Ground-state energy of soft matter in 3 dimensions with the contact repulsion max(0, 1 − r/1.4)³

Identical classical particles lie in 3 dimensions at mean density 1, with the pair energy v(r) = max(0, 1 − r/1.4)³. They may coincide. Bound e₀, the infimum of the energy per particle e over all periodic configurations, with any cell and any number of particles in it.

Bounds are rounded outwards (lower ones down, upper ones up) after allowing for numerical error, which can move even a round value. Unless stated otherwise, gaps come from the printed bounds.

Poisson summation gives, for any smooth and rapidly falling radial h,
e = [ĥ(0) − h(0)]/2 + ½ Σ n (v − h)(r) + ½ Σ m ĥ(k),
where n is the mean number of partners at distance r, m ≥ 0 is the Bragg intensity at |k| > 0 (1 for each reciprocal vector of a lattice), and transforms use exp(−2πik·x). The first term is Cohn and Kumar's bound if h ≤ v and ĥ ≥ 0. Numerically v̂(0) = 0.5747, and v̂ stays above −10⁻⁵ up to k = 4.

The best trial crystal from a wider scan, and four of its rivals, with each pair on a site costing v(0) = 1. Both v and e use the unrounded r, and e covers all shells, with the tail bounded.
crystal | per site | first three r (n) on other sites | v(r) | e, at most
bcc | 1 | 1.091 (8), 1.26 (6), 1.782 (12) | 0.0107, 0.00100, 0 | 0.04597
fcc | 1 | 1.122 (12), 1.587 (6), 1.944 (24) | 0.00779, 0, 0 | 0.04675
ideal hcp | 1 | 1.122 (12), 1.587 (6), 1.833 (2) | 0.00779, 0, 0 | 0.04675
fcc | 2 | 1.414 (24), 2 (12), 2.449 (48) | 0, 0, 0 | 0.501
ideal hcp | 2 | 1.414 (24), 2 (12), 2.309 (4) | 0, 0, 0 | 0.501

A certificate of degree 3. With x = πr² and y = πk², the transform takes x, x², x³ times e⁻ˣ to 1.5 − y, 3.75 − 5y + y², 13.125 − 26.25y + 10.5y² − y³ times e⁻ʸ. So
h = (0.286 + 0.0461x + 0.0458x² − 0.0127x³) e⁻ˣ has
ĥ = (0.3602125 + 0.058275y − 0.08755y² + 0.0127y³) e⁻ʸ.
Interval arithmetic proves h ≤ v and ĥ ≥ 0. It's nearly tight at r = 1.16 (v = 0.005038, h = 0.004960) and k = 1.16 (ĥ = 2.1×10⁻⁵). With ĥ(0) = 0.36021 it gives e₀ ≥ 0.0371.

Higher degrees, verified in the same way, with the best of five widths. Gaps are relative to the upper bound. The shells (uncertified) are the first with a weight over 0.001 in the relaxed optimum, the cheapest n, m ≥ 0 that obey Poisson's formula to that degree. No configuration need have them.
degree | x/πr² | r (n) | k (m) | lower bound | gap | seconds (for that width)
3 | 1 | 1.158 (14.6) | 1.158 (14.6) | 0.03784 | 18% | 0.05
7 | 1 | 1.144 (13.5), 1.918 (33.5) | 1.144 (13.5), 1.918 (33.5) | 0.04154 | 9.6% | 0.06
15 | 1 | 1.142 (13.4), 1.873 (25.2), 2.254 (24.4) | 1.142 (13.4), 1.873 (25.2) | 0.04194 | 8.8% | 0.09
27 | 1 | 1.142 (13.4), 1.871 (24.9), 2.243 (23.8) | 1.142 (13.4), 1.871 (24.9) | 0.04195 | 8.7% | 0.1
41 | 1.5 | 1.142 (13.4), 1.871 (24.9), 2.242 (23.7) | 1.142 (13.4), 1.871 (24.9) | 0.04195 | 8.7% | 0.3
So 0.04195 ≤ e₀ ≤ 0.04597.

The gap, from unrounded values, shell by shell in the best trial state:
shell | n or m | share of gap
r = 1.091 | 8 | 16.5%
r = 1.26 | 6 | 38.6%
r = 1.782 | 12 | 3.8%
k = 1.122 | 12 | 5.0%
k = 1.587 | 6 | 32.0%
k = 1.944 | 24 | 1.3%
Farther shells supply 2.8%.

The last h also proves e₀ ≥ 0.185687ρ − 0.143737 at every density ρ.